Kerr modes with pair hopping on two triangles that share a side

The a are boson annihilation operators, with no limit on the numbers n = a†a. Enclose the lowest eigenvalue E₀ of
  (a) H = −4a₁†a₁ + a₂†a₂ + a₃†a₃ − 4a₄†a₄ + 4a₁†²a₁² + 4a₂†²a₂² + 4a₃†²a₃² + 4a₄†²a₄² − (4a₁ + 8a₂ + 8a₃ + 4a₄ + a₂†²a₁² + a₃†²a₁² + a₃†²a₂² + a₄†²a₂² + a₄†²a₃² + h.c.)
  (b) H = a₁†a₁ + 2a₂†a₂ + 2a₃†a₃ + a₄†a₄ + 4a₁†²a₁² + 4a₂†²a₂² + 4a₃†²a₃² + 4a₄†²a₄² − (12a₁ + 8a₂ + 8a₃ + 12a₄ + a₂†²a₁² + a₃†²a₁² + a₃†²a₂² + a₄†²a₂² + a₄†²a₃² + h.c.)
  (c) H = −2a₂†a₂ + 4a₃†a₃ + 7a₁†²a₁² + 7a₂†²a₂² + 7a₃†²a₃² + 7a₄†²a₄² − (12a₁ + 2a₂ + 8a₃ + 12a₄ + a₂†²a₁² + 2a₃†²a₁² + a₃†²a₂² + a₄†²a₂² + 2a₄†²a₃² + h.c.)
  (d) H = 4a₁†a₁ + 4a₂†a₂ + 4a₃†a₃ + 4a₄†a₄ + 7a₁†²a₁² + 7a₂†²a₂² + 7a₃†²a₃² + 7a₄†²a₄² − (2a₁ + 12a₂ + 12a₃ + 2a₄ + 2a₂†²a₁² + 2a₃†²a₁² + a₃†²a₂² + 2a₄†²a₂² + 2a₄†²a₃² + h.c.)

Bounds are rounded outwards (lower ones down, upper ones up). Percentages come from the rounded numbers as printed.

(a) With |A|² = A†A, put each term that changes the n's into a square:
  (1/12)|4a₁² − 3a₂²|² = (4/3)a₁†²a₁² + (3/4)a₂†²a₂² − (a₂†²a₁² + h.c.)
  |a₁² − a₃²|² = a₁†²a₁² + a₃†²a₃² − (a₃†²a₁² + h.c.)
  |a₂² − a₃²|² = a₂†²a₂² + a₃†²a₃² − (a₃†²a₂² + h.c.)
  |a₂² − a₄²|² = a₂†²a₂² + a₄†²a₄² − (a₄†²a₂² + h.c.)
  (1/12)|3a₃² − 4a₄²|² = (3/4)a₃†²a₃² + (4/3)a₄†²a₄² − (a₄†²a₃² + h.c.)
  (2/3)|−3 + 2a₁|² = 6 + (8/3)a₁†a₁ − (4a₁ + h.c.)
  (4/3)|−3 + 2a₂|² = 12 + (16/3)a₂†a₂ − (8a₂ + h.c.)
  (4/3)|−3 + 2a₃|² = 12 + (16/3)a₃†a₃ − (8a₃ + h.c.)
  (2/3)|−3 + 2a₄|² = 6 + (8/3)a₄†a₄ − (4a₄ + h.c.)
Since a†²a² = n(n − 1), what is left is −36 and a function of each whole number n:
  (5/3)n₁(n₁ − 1) − (20/3)n₁ ≥ −10, at n₁ = 2
  (5/4)n₂(n₂ − 1) − (13/3)n₂ ≥ −37/6, at n₂ = 2
  (5/4)n₃(n₃ − 1) − (13/3)n₃ ≥ −37/6, at n₃ = 2
  (5/3)n₄(n₄ − 1) − (20/3)n₄ ≥ −10, at n₄ = 2
The squares are nonnegative, so adding all this gives E₀ ≥ −205/3 ≥ −68.3334.

For an upper bound, take coherent states with α = (1.4, 1.4, 1.4, 1.4), which replace each a and a† by its α. Then ⟨H⟩ = −4·1.96 + 1.96 + 1.96 − 4·1.96 + 4·3.8416 + 4·3.8416 + 4·3.8416 + 4·3.8416 − 8·1.4 − 16·1.4 − 16·1.4 − 8·1.4 − 2·3.8416 − 2·3.8416 − 2·3.8416 − 2·3.8416 − 2·3.8416 = −55.9104.

Hence −68.3334 ≤ E₀ ≤ −55.9104, a gap of 22% of the trial energy's depth below the vacuum (at 0).

(b) Take
  |a₁² − a₂²|² = a₁†²a₁² + a₂†²a₂² − (a₂†²a₁² + h.c.)
  |a₁² − a₃²|² = a₁†²a₁² + a₃†²a₃² − (a₃†²a₁² + h.c.)
  |a₂² − a₃²|² = a₂†²a₂² + a₃†²a₃² − (a₃†²a₂² + h.c.)
  |a₂² − a₄²|² = a₂†²a₂² + a₄†²a₄² − (a₄†²a₂² + h.c.)
  |a₃² − a₄²|² = a₃†²a₃² + a₄†²a₄² − (a₄†²a₃² + h.c.)
  2|−3 + 2a₁|² = 18 + 8a₁†a₁ − (12a₁ + h.c.)
  (4/3)|−3 + 2a₂|² = 12 + (16/3)a₂†a₂ − (8a₂ + h.c.)
  (4/3)|−3 + 2a₃|² = 12 + (16/3)a₃†a₃ − (8a₃ + h.c.)
  2|−3 + 2a₄|² = 18 + 8a₄†a₄ − (12a₄ + h.c.)
What is left is −60 and
  2n₁(n₁ − 1) − 7n₁ ≥ −10, at n₁ = 2
  n₂(n₂ − 1) − (10/3)n₂ ≥ −14/3, at n₂ = 2
  n₃(n₃ − 1) − (10/3)n₃ ≥ −14/3, at n₃ = 2
  2n₄(n₄ − 1) − 7n₄ ≥ −10, at n₄ = 2
So E₀ ≥ −268/3 ≥ −89.3334.

For an upper bound, take coherent states with α = (1.5, 1.5, 1.5, 1.5). Then ⟨H⟩ = 2.25 + 2·2.25 + 2·2.25 + 2.25 + 4·5.0625 + 4·5.0625 + 4·5.0625 + 4·5.0625 − 24·1.5 − 16·1.5 − 16·1.5 − 24·1.5 − 2·5.0625 − 2·5.0625 − 2·5.0625 − 2·5.0625 − 2·5.0625 = −76.125.

Hence −89.3334 ≤ E₀ ≤ −76.125, a gap of 17% of the trial energy's depth below the vacuum (at 0).

(c) Take
  (1/2)|a₁² − 2a₂²|² = (1/2)a₁†²a₁² + 2a₂†²a₂² − (a₂†²a₁² + h.c.)
  2|a₁² − a₃²|² = 2a₁†²a₁² + 2a₃†²a₃² − (2a₃†²a₁² + h.c.)
  |a₂² − a₃²|² = a₂†²a₂² + a₃†²a₃² − (a₃†²a₂² + h.c.)
  (1/2)|2a₂² − a₄²|² = 2a₂†²a₂² + (1/2)a₄†²a₄² − (a₄†²a₂² + h.c.)
  2|a₃² − a₄²|² = 2a₃†²a₃² + 2a₄†²a₄² − (2a₄†²a₃² + h.c.)
  |−4 + 3a₁|² = 16 + 9a₁†a₁ − (12a₁ + h.c.)
  2|−1 + a₂|² = 2 + 2a₂†a₂ − (2a₂ + h.c.)
  8|−1 + a₃|² = 8 + 8a₃†a₃ − (8a₃ + h.c.)
  |−4 + 3a₄|² = 16 + 9a₄†a₄ − (12a₄ + h.c.)
What is left is −42 and
  (9/2)n₁(n₁ − 1) − 9n₁ ≥ −9, at n₁ = 1
  2n₂(n₂ − 1) − 4n₂ ≥ −4, at n₂ = 1
  2n₃(n₃ − 1) − 4n₃ ≥ −4, at n₃ = 1
  (9/2)n₄(n₄ − 1) − 9n₄ ≥ −9, at n₄ = 1
So E₀ ≥ −68.

For an upper bound, take coherent states with α = (1, 0.8, 1, 1). Then ⟨H⟩ = −2·0.64 + 4 + 7 + 7·0.4096 + 7 + 7 − 24 − 4·0.8 − 16 − 24 − 2·0.64 − 4 − 2·0.64 − 2·0.64 − 4 = −52.4528.

Hence −68 ≤ E₀ ≤ −52.4528, a gap of 30% of the trial energy's depth below the vacuum (at 0).

(d) Take
  |2a₁² − a₂²|² = 4a₁†²a₁² + a₂†²a₂² − (2a₂†²a₁² + h.c.)
  (1/3)|3a₁² − 2a₃²|² = 3a₁†²a₁² + (4/3)a₃†²a₃² − (2a₃†²a₁² + h.c.)
  |a₂² − a₃²|² = a₂†²a₂² + a₃†²a₃² − (a₃†²a₂² + h.c.)
  |a₂² − 2a₄²|² = a₂†²a₂² + 4a₄†²a₄² − (2a₄†²a₂² + h.c.)
  (1/3)|2a₃² − 3a₄²|² = (4/3)a₃†²a₃² + 3a₄†²a₄² − (2a₄†²a₃² + h.c.)
  |−1 + 2a₁|² = 1 + 4a₁†a₁ − (2a₁ + h.c.)
  12|−1 + a₂|² = 12 + 12a₂†a₂ − (12a₂ + h.c.)
  (3/5)|−5 + 4a₃|² = 15 + (48/5)a₃†a₃ − (12a₃ + h.c.)
  |−1 + 2a₄|² = 1 + 4a₄†a₄ − (2a₄ + h.c.)
What is left is −29 and
  nothing on site 1
  4n₂(n₂ − 1) − 8n₂ ≥ −8, at n₂ = 1
  (10/3)n₃(n₃ − 1) − (28/5)n₃ ≥ −28/5, at n₃ = 1
  nothing on site 4
So E₀ ≥ −213/5 = −42.6.

For an upper bound, take coherent states with α = (0.6, 1, 1, 0.6). Then ⟨H⟩ = 4·0.36 + 4 + 4 + 4·0.36 + 7·0.1296 + 7 + 7 + 7·0.1296 − 4·0.6 − 24 − 24 − 4·0.6 − 4·0.36 − 4·0.36 − 2 − 4·0.36 − 4·0.36 = −33.8656.

Hence −42.6 ≤ E₀ ≤ −33.8656, a gap of 26% of the trial energy's depth below the vacuum (at 0).